Jaynes–Cummings–Hubbard model on the zigzag chain at filling 1/2

Each site of the infinite zigzag chain (short bonds join i to i + 1, and long bonds i to i + 2) holds any number of photons a, and one two-level atom with lowering operator σ, so that n = a†a + σ†σ counts excitations. A site has 2 short bonds and 2 long bonds.
H = −Σ_short K_ij − 0.1 Σ_long K_ij + Σ u_i, with K_ij = a_i†a_j + h.c. and u = −6σ†σ − 12(a†σ + σ†a).
Bound e, the lowest energy per site at mean density ⟨n⟩ = 1/2.

Bounds and percentage ranges are rounded outwards (lower ends down, upper ends up). Gaps and other percentages come from the printed numbers.

Anderson's bound writes H as a sum of overlapping cluster Hamiltonians h, each at least its lowest level. A chemical potential handles the density: replacing u by v = u + 15n shifts e by 7.5. Each h conserves N = Σ n, so small N can be diagonalized (levels at or near the minimum are rounded down, to certified floors). For the tail of large N, h is bounded by a sum of one-site floors, since ±K_ij ≤ n_i + n_j, and a tangent to the lower polariton, −3 − √(9 + 144n), gives u ≥ −121/12 − (16/3)n.
A short bond has h = −K₁₂ + (5/11)(v₁ + v₂). On |σ, σ⟩, |a, σ⟩, |a, a⟩, |aσ, 0⟩, |a², 0⟩ (symmetrized) it is [90/11, −(60/11)√2, 0, 0, 0; −(60/11)√2, 120/11, −(60/11)√2, −1, 0; 0, −(60/11)√2, 150/11, 0, −2; 0, −1, 0, 120/11, −(60/11)√2; 0, 0, −2, −(60/11)√2, 150/11]. For N = 0…2 the lowest levels are 0, −0.56795, −0.5469. For whole n the floor is (112/33)n − 55/12 ≥ 3n − 55/12 on each end, so h ≥ 3N − 55/6, which is at least −0.16667 from N = 3 on.
A long bond has 0.1 times the h of a short bond.
So e ≥ −7.5 − 0.56795 − 0.0568 ≥ −8.1248.

Trial states bound e from above. The best Gutzwiller product of one-site states that was found has probabilities P(0), P(1), … ≈ 0.504, 0.493, 0.003, <0.001, … with |⟨a⟩| = 0.37 and |⟨σ⟩| = 0.40. From its unrounded amplitudes, on-site energy −7.6385 and hopping −0.2952 give e ≤ −7.9337. Products of clusters of 2 sites, holding 1/2 of the short bonds, give −7.9511. Matrix-product states of bond dimension 2, 4, 8 and 12 give −7.9779, −7.9830, −7.9837 and −7.9837.

In the table, a cluster's bonds first have equal weights within a class, each with its share of its ends. Then each u, n and bond gets its own weight. The chemical potential is optimized for every entry. Sectors up to the listed N (lower for a row's smaller clusters) are certified one by one, on symmetric states, which hold the lowest level by Perron–Frobenius. A star is all the bonds at one site. A double star is a bond and every bond that touches it. A star's rim is the bonds among its tips. 'With all neighbours' adds every adjacent site, and all bonds among them. An asterisk means that the tail's floor is reached, so a higher N could do better. Gaps from the reweighted bounds to −7.9837 are relative to T = 0.343, the size of the hopping energy in the matrix-product state.
clusters | sites | N ≤ | states in the largest sector | e ≥ (equal) | e ≥ (reweighted) | gap | seconds
bonds | 2, 2 | 18 | 37 | −8.1248 | −8.1248 | 41% | 0.2
pairs of adjacent bonds of one class | 3, 3 | 5 | 56 | −8.0234 | −8.0234 | 12% | 0.3
triangles | 3 | 5 | 56 | −8.0187 | −8.0186 | 10% | 0.1
two triangles on one bond | 4 | 8 | 712 | −8.0241 | −8.0176 | 9.9% | 0.4
stars | 5 | 15 | 19592 | −13.8547* | −8.0145* | 9.0% | 7
stars with their rims | 5 | 11 | 10226 | −8.0028 | −7.9994 | 4.6% | 2
6 consecutive sites | 6 | 13 | 104910 | −8.0067 | −8.0000* | 4.8% | 40
double stars | 6, 7 | 10 | 105061 | −13.8622* | −8.0028* | 5.6% | 25
triangles with all neighbours | 7 | 12 | 298609 | −8.3385* | −7.9943* | 3.1% | 100
bonds with all neighbours | 6, 7 | 10 | 105061 | −9.1686* | −7.9953* | 3.4% | 25

For the triangles with all neighbours, leaving the weights of n, of u or of the bonds unoptimized gives −7.9953, −7.9956 or −7.9974. With all weights free, also making equivalent sites agree on every P(n) up to n = 4 gives −7.9926. Thus −7.9926 ≤ e ≤ −7.9837, and the Gutzwiller bound is too high by 14% to 18% of T.

With the hopping scaled by s, using reweighted stars with their rims:
s | e ≥ | Gutzwiller e ≤
1/4 | −7.7550 | −7.7390
1/2 | −7.8308 | −7.7983
3/4 | −7.9123 | −7.8630
5/4 | −8.0921 | −8.0108
3/2 | −8.1905 | −8.0947
2 | −8.4041 | −8.2845
As e is concave in s, the true hopping energy at s = 1 is at least (−8.1905 + 7.9837)/0.5 = −0.4136 and at most (−7.9837 + 7.8308)/0.5 = −0.3058.